Ground-state bootstrap of a loop of three Josephson junctions

Superconducting islands 1 and 2 and the ground, 0, are joined by the junctions 1–0, 1–2 and 2–0. A junction of the default area, 1, has capacitance C and Josephson energy 10, in units of e²/2C. H = 4nᵀc⁻¹n + V, where c is the capacitance matrix in units of C, nⱼ = −i ∂/∂φⱼ counts Cooper pairs, with no cut-off, and
  V = −10 cos φ₁ − 10 cos φ₂ − 10 cos(φ₁ − φ₂).
Bound the ground energy E₀ on both sides.

Bounds, including derived ones, are rounded outwards (lower ones down, upper ones up). Gaps and growth factors come from the printed numbers.

Here c = [2, −1; −1, 2], so the charging energy is (8n₁² + 8n₁n₂ + 8n₂²)/3. The ground state is invariant under (φ₁, φ₂) → (−φ₁, −φ₂) and (φ₁, φ₂) → (φ₂, φ₁). For an angle θ, write i[H, θ] = 2κm with [θ, m] = i, and V′ = i[m, V]. The stationarity of m sin tθ is the recursion 2κt⟨m cos tθ m⟩ = ⟨V′ sin tθ⟩ − ½κt³⟨cos tθ⟩. For instance, at t = 1:
  θ = φ₁: κ = 8/3, m = n₁ + 0.5n₂, V′ = 10 sin φ₁ + 5 sin φ₂ + 5 sin(φ₁ − φ₂)
    ⟨m cos θ m⟩ = (30 − 8⟨cos φ₁⟩ + 15⟨cos φ₂⟩ − 30⟨cos 2φ₁⟩ − 15⟨cos(φ₁ + φ₂)⟩ + 15⟨cos(φ₁ − φ₂)⟩ − 15⟨cos(2φ₁ − φ₂)⟩)/32
  θ = φ₁ − φ₂: κ = 8/3, m = 0.5n₁ − 0.5n₂, V′ = 5 sin φ₁ − 5 sin φ₂ + 10 sin(φ₁ − φ₂)
    ⟨m cos θ m⟩ = (30 + 15⟨cos φ₁⟩ + 15⟨cos φ₂⟩ − 8⟨cos(φ₁ − φ₂)⟩ − 15⟨cos(2φ₁ − φ₂)⟩ − 15⟨cos(φ₁ − 2φ₂)⟩ − 30⟨cos(2φ₁ − 2φ₂)⟩)/32

For a real periodic F, H is the local energy ε = (H exp F)/exp F plus a positive form in the operators ∂ⱼ − ∂ⱼF. Take
  F = 1.1 cos φ₁ + 1.1 cos φ₂ + 1.1 cos(φ₁ − φ₂)
  ∂₁F = −1.1 sin φ₁ − 1.1 sin(φ₁ − φ₂)
  ∂₂F = −1.1 sin φ₂ + 1.1 sin(φ₁ − φ₂)
  ε = (−363 − 651 cos φ₁ − 651 cos φ₂ + 121 cos 2φ₁ + 121 cos(φ₁ + φ₂) − 651 cos(φ₁ − φ₂) + 121 cos 2φ₂ + 121 cos(2φ₁ − φ₂) + 121 cos(φ₁ − 2φ₂) + 121 cos(2φ₁ − 2φ₂))/75
A sum of squares proves ε ≥ −21.92, so E₀ ≥ −21.92. With more harmonics,
  F = 1.47 cos φ₁ + 1.47 cos φ₂ − 0.13 cos(φ₁ + φ₂) + 1.47 cos(φ₁ − φ₂) − 0.13 cos(2φ₁ − φ₂) − 0.13 cos(φ₁ − 2φ₂)
  ε = −8.8464 − 7.4324 cos φ₁ − 7.4324 cos φ₂ + 2.8812 cos 2φ₁ + 1.7736 cos(φ₁ + φ₂) − 7.4324 cos(φ₁ − φ₂) + 2.8812 cos 2φ₂ + 0.0676 cos 3φ₁ − 0.7644 cos(2φ₁ + φ₂) + 1.7736 cos(2φ₁ − φ₂) − 0.7644 cos(φ₁ + 2φ₂) + 1.7736 cos(φ₁ − 2φ₂) + 0.0676 cos 3φ₂ − 0.7644 cos(3φ₁ − φ₂) + 0.0676 cos(2φ₁ + 2φ₂) + 2.8812 cos(2φ₁ − 2φ₂) − 0.7644 cos(φ₁ − 3φ₂) − 0.7644 cos(3φ₁ − 2φ₂) − 0.7644 cos(2φ₁ − 3φ₂) + 0.0676 cos(4φ₁ − 2φ₂) + 0.0676 cos(3φ₁ − 3φ₂) + 0.0676 cos(2φ₁ − 4φ₂)
Now ε ≥ −21.66, so E₀ ≥ −21.66.

At level L, an operator O combines products of up to L of V's exponentials, and of up to L − 1 with one nⱼ. Every state has ⟨O†O⟩ ≥ 0, and the ground state is stationary and has ⟨O†[H, O]⟩ ≥ 0 too. The least and greatest ⟨H⟩ that they allow bound E₀, by exactly checked semidefinite duals. The gap is from the lower bound to the best trial energy, relative to the zero-point energy, E₀ − min V ≈ 8.60.

L | operators | lower, from ⟨O†O⟩ alone | lower | upper | gap | seconds
1 | 9 | −21.94 | −21.87 | none | 0.054 | 0.1
2 | 33 | −21.418 | −21.4051 | −19.95 | 3.8×10⁻⁴ | 0.2
3 | 75 | −21.4030 | −21.401863 | −21.379 | 8.5×10⁻⁶ | 1

Trial states give E₀ ≤ −20.19 (a product state) and E₀ ≤ −21.401790 (all |nⱼ| ≤ 15). With constraints left out at level 2:

restriction | lower | distance from the best trial energy grows by
no exponential multiplies an nⱼ | −21.479 | ×23
only multiples of one term's angle | −21.4064 | ×1.4
no product of two exponentials | −21.427 | ×7.6
no new operator uses φ₁ or φ₂ | −21.63 | ×69
no new operator uses φ₁ − φ₂ | −21.4085 | ×2.0

The constraints bound other means too. The last two columns are uncertified.

mean of | certified at level 2, with ⟨H⟩ ≤ the trial energy | an optimum of ⟨O†O⟩ ≥ 0 at level 1 | product state
cos φ₁ | [0.85051, 0.85093] | 0.85 | 0.87
cos(φ₁ − φ₂) | [0.85048, 0.85094] | 0.85 | 0.75
n₁² | [1.0288, 1.0312] | 0.90 | 0.87
n₁n₂ | [−0.5161, −0.5139] | −0.45 | 0 within 10⁻⁴

O = −0.5 sin φ₁ + 0.5 sin φ₂ − sin(φ₁ − φ₂) has zero mean, ⟨O[H, O]⟩ ≤ 4.52 and ⟨O²⟩ ≥ 0.531, so E₁ − E₀ ≤ 8.513 (diagonalization gives 8.225). With a flux phase of π/2 on junction 1–2 instead, level 2 and a trial state put E₀ in [−18.0212, −18.0184], higher by at least 3.38. With a flux phase of π on junction 1–2 instead, level 2 and a trial state put E₀ in [−9.505, −9.482], higher by at least 11.8. The harmonic approximation min V + ½Σω, with min V ≈ −30 and ω ≈ 8.94, 8.94, gives −21.06, which is provably too high.